Thermal correlation of the spin-½ Heisenberg ferromagnet on the comb at T = 12

The infinite comb has sites A and B in each cell (x). With a bare letter meaning cell 0, the bonds of type 1 are the translates of A–A(1); those of type 2 are the translates of A–B. Each site has Pauli matrices σ = (X, Y, Z), and H is the sum of −σᵢ·σⱼ over bonds of type 1 and −2 σᵢ·σⱼ over bonds of type 2. Bound ⟨Z₁Z₂⟩, where spin 1 is on A and spin 2 is on B, in any equilibrium state at temperature T = 12 that has all of H's symmetries.

Bounds are rounded outwards (lower ones down, upper ones up), unless marked "about". Gaps come from the printed numbers.

In equilibrium no local operator a can lower the free energy, which gives the energy–entropy balance ⟨a†[H,a]⟩/T ≥ ⟨a†a⟩ ln(⟨a†a⟩/⟨aa†⟩). The right side is convex, and so at least its tangent (1 + t)⟨a†a⟩ − c⟨aa†⟩ whenever c ≥ eᵗ.

Number the nearby sites 3 = A(1), 4 = A(−1). Then [H, Z₁] = 2iY₁X₃ + 2iY₁X₄ − 2iX₁Y₃ − 2iX₁Y₄ + 4iY₁X₂ − 4iX₁Y₂, and so on. Symmetry, with complex conjugation, reduces the averages needed below to m₁ = ⟨Z₁Z₂⟩, m₂ = ⟨Z₁Z₃⟩ and m₃ = ⟨Z₂Z₃⟩. Each inequality is scaled to whole numbers.

For a lower bound:
a = X₂ − iY₁Z₂ has ⟨a†a⟩ = 2 − 2m₁, ⟨aa†⟩ = 2 + 2m₁ and ⟨a†[H,a]⟩ = −8 + 24m₁ + 8m₂, and with t = −1/8, c = 23/26 gives −101 + 861m₁ + 104m₂ ≥ 0.
The positive operator (1 − X₁X₃)(1 − Y₁Y₃) gives 1 − 3m₂ ≥ 0.
Added with weights 1, 30, these make −71 + 861m₁ + 14m₂ ≥ 0. As no m exceeds 1 in size, m₁ ≥ 19/287, about 0.066.

For an upper bound:
a = X₂ − X₁ + iY₁Z₂ − iZ₁Y₂ has ⟨a†a⟩ = 4 + 4m₁, ⟨aa†⟩ = 4 − 12m₁ and ⟨a†[H,a]⟩ = 32 + 32m₁ + 24m₂ + 8m₃, and with t = 1, c = 11/4 gives 17 − 115m₁ + 6m₂ + 2m₃ ≥ 0.
The positive operator (1 − X₁X₃)(1 − Y₁Y₃) gives 1 − 3m₂ ≥ 0.
Added with weights 1, 2, these make 19 − 115m₁ + 2m₃ ≥ 0. As no m exceeds 1 in size, m₁ ≤ 21/115, about 0.183.

Imposing this for every a on k connected sites, at 12 equally spaced t up to ±0.6875, with stationarity and positive density matrices on k + 1 sites, is a semidefinite program. Gaps are relative to a 14-site cluster's uncertified 0.14.
k | shapes of k sites | unknown averages | m₁ ≥ | m₁ ≤ | gap | time
1 | 2 | 2 | −0.003 | 0.334 | 241% | 0.3 s
2 | 2 | 4 | 0.112 | 0.150 | 27% | 0.1 s
3 | 2 | 22 | 0.126 | 0.145 | 14% | 0.6 s

At k = 3, the range is [−0.978, 0.334] without the balance inequalities, [0.125, 0.225] with only the negative t, [0.103, 0.145] with only the positive t, and [0.125, 0.147] with four t up to ±0.5625. Leaving out stationarity changes neither end by as much as 0.001. At other temperatures, with the t spaced to suit, it is [0.039, 0.041] at T = 48, [0.073, 0.079] at T = 24, [0.188, 0.240] at T = 6 and [0.243, 0.316] at T = 3.